Bose–Hubbard model on the triangular lattice at fixed chemical potential: moment bootstrap

Each site of the infinite triangular lattice holds any number of bosons, n = b†b. A site has 6 neighbours.
H = −Σ_⟨ij⟩ (b_i†b_j + h.c.) + 15 Σ n_i(n_i − 1) − 6 Σ n_i.
Bound e, the lowest energy per site over all particle numbers.

Bounds and proved ranges are rounded outwards (lower ends down, upper ends up). Gaps come from the rounded bounds.

For a first lower bound, dropping (b_i − b_j)†(b_i − b_j) ≥ 0 from every bond leaves 15n(n − 1) − 12n on each site. For n = 0, 1, 2, … this convex function starts 0, −12, 6, 54, so e ≥ −12.

Trial states give the upper bounds −6.36 from a mean-field product with ⟨n⟩ = 0.89 and |⟨b⟩| = 0.56; −6.44 from a product of clusters of 4 sites.

The bootstrap works with the moments of a large periodic lattice's ground state, which stays a ground state when averaged over the space group, complex conjugation and the global phase. Let 1 be a neighbour of site 0, and average over the choices. Then
e = −6⟨n⟩ + 15⟨b†²b²⟩ − 6⟨b₀†b₁⟩.
Minimizing this under constraints that the ground state obeys gives a lower bound. For any operators O, the matrix ⟨O†O′⟩ is positive (positivity), and ⟨[H, O]⟩ = 0 (stationarity). As no O can lower the energy, the matrix G(O, O′) = ½⟨O†[H, O′] + O′†[H, O]⟩ is positive too (stability). For example,
G(b, b) = 6⟨n⟩ − 30⟨b†²b²⟩ + 6⟨b₀†b₁⟩
G(b†, b†) = −6 + 54⟨n⟩ + 30⟨b†²b²⟩ − 6⟨b₀†b₁⟩
G(n, n) = 6⟨b₀†b₁⟩
G(b², b²) = −18⟨b†²b²⟩ − 60⟨b†³b³⟩ + 12⟨b₀†²b₀b₁⟩
G(b†b², b†b²) = −24⟨b†²b²⟩ − 84⟨b†³b³⟩ − 30⟨b†⁴b⁴⟩ + 12⟨b₀†²b₀b₁⟩ + 6⟨b₀†³b₀²b₁⟩
G(b†², b†²) = 36 + 432⟨n⟩ + 378⟨b†²b²⟩ + 60⟨b†³b³⟩ − 24⟨b₀†b₁⟩ − 12⟨b₀†²b₀b₁⟩
G(b, b†b²) = −24⟨b†²b²⟩ − 30⟨b†³b³⟩ + 6⟨b₀†²b₀b₁⟩

The first rung is positivity for the operators 1, b₀², b₀³, and b, b† and n on site 0 and its 6 neighbours. Later rungs add stationarity and stability, which grow with the moments in use, and these groups of operators with their adjoints (not counting any that the first rung has):
hops (12 operators): b_i†b_j, n_j on bonds at site 0
far (24 operators): b within two steps
cubics (62 operators): b_i, n_i b_i, n_i b_j, b_i†b_j² on the hops' bonds
pairs (25 operators): b_i², b_i b_j there
quartics (37 operators): b_i†²b_i², b_i†²b_i b_j, n_i n_j there
integers: ⟨O†(n₀ − m)(n₀ − m − 1)O′⟩ is positive, for m = 0…3 and O of degree 2 or less
Each dual certificate is checked in interval arithmetic. Its residual is controlled by a priori bounds ⟨b†ᵏbᵏ⟩ ≤ 1.4, 0.57, 0.21, 0.11, … for k = 1, 2, …, which follow from G(bᵏ, bᵏ) ≥ 0.

Each row keeps the earlier constraints. Where there was a choice, the first column shows the gap that each candidate would leave, and the best was taken. Gaps to −6.44 are relative to the size of the best trial state's hopping energy, which is 1.90.
gap if added | added | moments | largest matrix | e ≥ | gap | seconds (other candidates excluded)
– | first rung | 9 | 8 | −12.01 | 293% | 0.03
– | stationarity and stability | 14 | 8 | −12.01 | 293% | 0.02
hops 84%, far 293%, cubics 39%, pairs 291%, quartics 280%, integers 292%* | cubics | 65 | 38 | −7.18 | 39% | 0.09
hops 36%, far 35%, pairs 36%, quartics 36%, integers 31% | integers | 98 | 38 | −7.03 | 31% | 0.2
hops 31%, far 25%, pairs 31%, quartics 30% | far | 131 | 50 | −6.91 | 25% | 0.3
hops 25%, pairs 24%, quartics 24% | quartics | 167 | 50 | −6.90 | 24% | 0.3
hops 22%, pairs 24% | hops | 527 | 57 | −6.86 | 22% | 2
– | pairs | 527 | 57 | −6.86 | 22% | 3
The last rung has 51 stationarity equations. Its gap is 58% without stability, 31% without cubics, 26% without far, 24%* without quartics, 24% without hops, 23% without integers and still 22% without pairs or without stationarity. An asterisk means that the solver stalled short of the optimum, and the entry is the best that was certified with those constraints or some of them.

Some optimal moments of the first and last rungs follow. They are uncertified, and quantities at an optimum use their unrounded values. Extremizing a moment on the last rung, with the energy held below the best trial state's, proves a range for it. A dash marks a first-rung moment that isn't in e.
moment | first rung | last rung | proved range
⟨n⟩ | 1.00 | 0.92 | 0.80 to 1.02
⟨b†²b²⟩ | 0.000 | 0.066 | 0.024 to 0.087
⟨b₀†b₁⟩ | 1.00 | 0.38 | 0.14 to 0.44
⟨n₀n₁⟩ | – | 0.83 | 0.60 to 1.02
⟨b†³b³⟩ | – | 0.0019 | 0.0000002 to 0.0034
At the last optimum, G(b, b†b²)² ≤ G(b, b) G(b†b², b†b²) reads 0.651² ≤ 5.86 × 0.285. The bounds leave open whether the density is exactly 1. Maximizing e under the same constraints, with no trial state, gives e ≤ −5.93. In all, −6.86 ≤ e ≤ −6.44. Fitted to the last rung's moments, the operator A ≈ b₀ + 7.01n₀b₀ − 0.49 Σ_j b_j + 0.019n₀ Σ_j b_j − 0.27 Σ_j n_j b_j has ⟨A†A⟩ = 0.0023 before rounding, against 0.92 for its first term alone, so its square is a nearly tight constraint.

With stationarity, stability, cubics, integers and far added, at other chemical potentials:
coefficient of Σ n | e ≥ | trial state's e | ⟨n⟩
3/2 | −1.35 | −1.10 | 0.35 to 0.63
−27/2 | −14.34 | −13.88 | 0.95 to 1.10
−21 | −22.95 | −21.88 | 1.03 to 1.43